15 strictly correlated electrons in a power-law dot with a dome-shaped core

In the continuous plane, 15 electrons have a density ρ that is the sum of a part ∝ √(1 − r²/4) for r < 2, holding 4, and a part ∝ (1 + r²/100)⁻⁵, holding 11. Pairs at distance d repel with w = 1/√(d² + 0.25). V is the least mean repulsion of any plan, a joint distribution of the 15 positions with density ρ.

Bounds on V are rounded outwards (lower ones down, upper ones up), and percentages come from the printed numbers unless stated otherwise.

A first bound uses only ∫r²ρ = 4·1.6 + 11·(100/3) = 5596/15. As Σ_{i<j} d² = 15Σ|r_i|² − |Σr_i|², the mean d² of the 105 pairs is at most (1/7)·(5596/15) ≈ 53.3, and since w is falling and convex in d², V is at least 105 times w at that d²: V ≥ 14.3.

Upper bounds. The mean number N(r) within r is 1, 2, … at r = 0.729, 1.05, 1.31, 1.55, 1.80, 2.27, 2.88, 3.46, 4.04, 4.67, 5.36, 6.20, 7.29, 9.06. Cut ρ into 1500 thin annuli of equal weight, deal them into 100 equally likely configurations, optimize each one's angles and rotate it at random. Placing electrons at N(r) = t, 1 + t, 2 + t, … for 0 < t < 1 gives V ≤ 24.547, the zigzag t, 2 − t, 2 + t, 4 − t, 4 + t, … gives 24.496, and annealing the deal gives 24.475 (8 s).

Lower bounds. Suppose w ≥ g = u(r) + u(r′) + Σ_{l≤L} K_l(r, r′) cos lθ at all radii and mutual angles θ, where each kernel K_l is positive semidefinite. Summed over all pairs and self-pairs, its term is a sum of squared multipole moments, which average at least those of ρ (zero for l > 0). So V ≥ 14∫ρu + ½∬ρρK₀ − ½Σ∫ρK_l(r, r). A semidefinite program finds g in 20 radial splines, and interval arithmetic checks it everywhere, lowering it slightly where needed. Gaps to the best plan are relative to its repulsion:
L | unknowns | V ≥ | gap | time | g at r = r′ = 3.2
0 | 210 | 18.511 | 24% | 5 s | 0.155
1 | 420 | 22.759 | 7.0% | 10 s | 0.218 + 0.091 cos θ
2 | 630 | 23.973 | 2.1% | 12 s | 0.253 + 0.136 cos θ + 0.039 cos 2θ
3 | 840 | 24.329 | 0.60% | 12 s | 0.272 + 0.162 cos θ + 0.058 cos 2θ + 0.016 cos 3θ
4 | 1050 | 24.408 | 0.27% | 19 s | 0.281 + 0.177 cos θ + 0.069 cos 2θ + 0.024 cos 3θ + 0.006 cos 4θ
6 | 1470 | 24.417 | 0.24% | 26 s | 0.284 + 0.180 cos θ + 0.073 cos 2θ + 0.026 cos 3θ + 0.007 cos 4θ + 0.001 cos 5θ
8 | 1890 | 24.419 | 0.23% | 43 s | 0.283 + 0.180 cos θ + 0.072 cos 2θ + 0.026 cos 3θ + 0.007 cos 4θ + 0.001 cos 5θ
Terms of g under 0.0005 in size are left out.

So 24.419 ≤ V ≤ 24.475. What follows is uncertified. In the best plan, multipole fluctuations account for 2% of the unrounded gap (l = 1), 2% (l = 2) and 2% (l = 4). The rest is any other l, w − g on the plan's pairs, and discretization.

The bound's derivative approximates the Kantorovich potential v = δV/δρ; a trap −v would balance the repulsion. The last three columns are averages over the best plan, for an electron at r and for the count within r:
r | N(r) | ρ | v − v(13) | outward force | distance to nearest neighbour | count's variance
0.32 | 0.20 | 0.61 | 4.70 | 0.29 | 1.4 | 0.2
0.56 | 0.60 | 0.60 | 4.60 | 0.52 | 1.4 | 0.2
1.1 | 2.19 | 0.53 | 4.20 | 0.91 | 1.4 | 0.6
1.5 | 3.78 | 0.44 | 3.81 | 1.0 | 1.4 | 0.4
1.9 | 5.33 | 0.27 | 3.38 | 0.98 | 1.6 | 0.3
2.7 | 6.70 | 0.099 | 2.72 | 0.76 | 2.0 | 0.4
3.6 | 8.24 | 0.076 | 2.13 | 0.57 | 2.6 | 0.2
4.5 | 9.74 | 0.056 | 1.68 | 0.44 | 3.1 | 0.6
5.6 | 11.31 | 0.036 | 1.26 | 0.34 | 3.8 | 0.2
7.1 | 12.85 | 0.018 | 0.833 | 0.24 | 4.4 | 0.3
10 | 14.31 | 0.0044 | 0.314 | 0.13 | 6.6 | 0.2
13 | 14.79 | 0.00099 | 0 | 0.081 | 9.1 | 0.2

How closely the rounded series for g follow w at r = r′ = 3.2:
θ | w | L = 1 | L = 2 | L = 4 | L = 8
15° | 1.027 | 0.306 | 0.418 | 0.532 | 0.541
30° | 0.578 | 0.297 | 0.390 | 0.466 | 0.471
45° | 0.400 | 0.282 | 0.349 | 0.383 | 0.384
60° | 0.309 | 0.264 | 0.302 | 0.308 | 0.308
75° | 0.255 | 0.242 | 0.254 | 0.253 | 0.253
90° | 0.220 | 0.218 | 0.214 | 0.218 | 0.218
105° | 0.196 | 0.194 | 0.184 | 0.195 | 0.195
120° | 0.180 | 0.173 | 0.166 | 0.179 | 0.179
150° | 0.161 | 0.139 | 0.155 | 0.159 | 0.160
180° | 0.156 | 0.127 | 0.156 | 0.155 | 0.155

Each program's dual is a relaxed pair distribution. In any plan 15 + 2⟨Σ_{i<j} cos lθ⟩ is a mean square, but these distributions need to keep it nonnegative only for l ≤ L:
l | L = 1 | L = 2 | L = 4 | L = 8 | plan
1 | 0.3 | 0.1 | 0.3 | 0.3 | 0.2
2 | −184 | 1.1 | 0.9 | 0.8 | 0.2
3 | 57 | −165 | 4 | 4 | 4
4 | 194 | 73 | 3.0 | 2.1 | 4
5 | −49 | 25 | −61 | 12 | 4
6 | −134 | 147 | 98 | 53 | 100